Ground-state bootstrap of three planar rotors with ferromagnetic coupling

The angles φⱼ have period 2π, and nⱼ = −i ∂/∂φⱼ has no cut-off. H = 2n₁² + n₂² + n₃² + V, with
  V = −6 cos(φ₁ − φ₂) − 6 cos(φ₂ − φ₃) − 2 cos 3φ₁ − 2 cos 3φ₂ − 2 cos 3φ₃.
Bound the ground energy E₀ on both sides.

Bounds are rounded outwards (lower ones down, upper ones up). Gaps and growth factors come from the printed numbers.

The ground state is invariant under (φ₁, φ₂, φ₃) → (−φ₁, −φ₂, −φ₃). For an angle θ, write i[H, θ] = 2κm with [θ, m] = i, and V′ = i[m, V]. The stationarity of m sin tθ is the recursion 2κt⟨m cos tθ m⟩ = ⟨V′ sin tθ⟩ − ½κt³⟨cos tθ⟩. For instance, at t = 1:
  θ = 3φ₁: κ = 18, m = (1/3)n₁, V′ = 2 sin(φ₁ − φ₂) + 2 sin 3φ₁
    ⟨m cos θ m⟩ = (1 − 9⟨cos 3φ₁⟩ + ⟨cos(2φ₁ + φ₂)⟩ − ⟨cos(4φ₁ − φ₂)⟩ − ⟨cos 6φ₁⟩)/36
  θ = φ₁ − φ₂: κ = 3, m = (2n₁ − n₂)/3, V′ = 6 sin(φ₁ − φ₂) − 2 sin(φ₂ − φ₃) + 4 sin 3φ₁ − 2 sin 3φ₂
    ⟨m cos θ m⟩ = (6 + 2⟨cos(φ₁ − φ₃)⟩ − 3⟨cos(φ₁ − φ₂)⟩ + 4⟨cos(2φ₁ + φ₂)⟩ + 2⟨cos(φ₁ + 2φ₂)⟩ − 6⟨cos(2φ₁ − 2φ₂)⟩ − 2⟨cos(φ₁ − 2φ₂ + φ₃)⟩ − 4⟨cos(4φ₁ − φ₂)⟩ − 2⟨cos(φ₁ − 4φ₂)⟩)/12
  θ = 3φ₂: κ = 9, m = (1/3)n₂, V′ = −2 sin(φ₁ − φ₂) + 2 sin(φ₂ − φ₃) + 2 sin 3φ₂
    ⟨m cos θ m⟩ = (2 + 2⟨cos(φ₁ + 2φ₂)⟩ − 9⟨cos 3φ₂⟩ + 2⟨cos(2φ₂ + φ₃)⟩ − 2⟨cos(φ₁ − 4φ₂)⟩ − 2⟨cos(4φ₂ − φ₃)⟩ − 2⟨cos 6φ₂⟩)/36

For a real periodic F, H is the local energy ε = (H exp F)/exp F plus a positive form in the operators ∂ⱼ − ∂ⱼF. Take
  F = 0.5 cos(φ₁ − φ₂) + 0.5 cos(φ₂ − φ₃) + 0.1 cos 3φ₁ + 0.2 cos 3φ₂ + 0.2 cos 3φ₃
  ∂₁F = −0.5 sin(φ₁ − φ₂) − 0.3 sin 3φ₁
  ∂₂F = 0.5 sin(φ₁ − φ₂) − 0.5 sin(φ₂ − φ₃) − 0.6 sin 3φ₂
  ∂₃F = 0.5 sin(φ₂ − φ₃) − 0.6 sin 3φ₃
  ε = −1.075 − 0.25 cos(φ₁ − φ₃) − 4.5 cos(φ₁ − φ₂) − 5 cos(φ₂ − φ₃) − 0.2 cos 3φ₁ − 0.3 cos(2φ₁ + φ₂) − 0.3 cos(φ₁ + 2φ₂) − 0.2 cos 3φ₂ − 0.3 cos(2φ₂ + φ₃) − 0.3 cos(φ₂ + 2φ₃) − 0.2 cos 3φ₃ + 0.375 cos(2φ₁ − 2φ₂) + 0.25 cos(φ₁ − 2φ₂ + φ₃) + 0.25 cos(2φ₂ − 2φ₃) + 0.3 cos(4φ₁ − φ₂) + 0.3 cos(φ₁ − 4φ₂) + 0.3 cos(4φ₂ − φ₃) + 0.3 cos(φ₂ − 4φ₃) + 0.09 cos 6φ₁ + 0.18 cos 6φ₂ + 0.18 cos 6φ₃
A sum of squares proves ε ≥ −10.6, so E₀ ≥ −10.6.

At level L, an operator O combines products of up to L of V's exponentials, and of up to L − 1 with one nⱼ. Every state has ⟨O†O⟩ ≥ 0, and the ground state is stationary and has ⟨O†[H, O]⟩ ≥ 0 too. The least and greatest ⟨H⟩ that they allow bound E₀, by exactly checked semidefinite duals. The gap is from the lower bound to the best trial energy, relative to the energy gained from V, −E₀ ≈ 8.05.

L | operators | lower, from ⟨O†O⟩ alone | lower | upper | gap | seconds
1 | 14 | −9.78 | −9.07 | none | 0.13 | 0.07
2 | 94 | −8.103 | −8.079 | −1.37 | 0.0036 | 54

Trial states give E₀ ≤ −7.72 (a product state) and E₀ ≤ −8.050 (all |nⱼ| ≤ 9). With constraints left out at level 2:

restriction | lower | distance from the best trial energy grows by
only multiples of one term's angle | −8.17 | ×4.1
⟨O†[H, O]⟩ ≥ 0 only at level 1, stationarity kept | −8.094 | ×1.5
no product of two exponentials | −8.23 | ×6.2

The constraints bound other means too. The last two columns are uncertified.

mean of | certified at level 2, with ⟨H⟩ ≤ the trial energy | an optimum of ⟨O†O⟩ ≥ 0 at level 1 | product state
cos(φ₁ − φ₂) | [0.770, 0.792] | 0.79 | 0.76
cos(φ₂ − φ₃) | [0.826, 0.844] | 0.83 | 0.83

Second-order perturbation theory gives −15.56, which is provably too low. The harmonic approximation min V + ½Σω, with min V ≈ −18 and ω ≈ 6.24, 7.87, 10.15, gives −5.87, which is provably too high.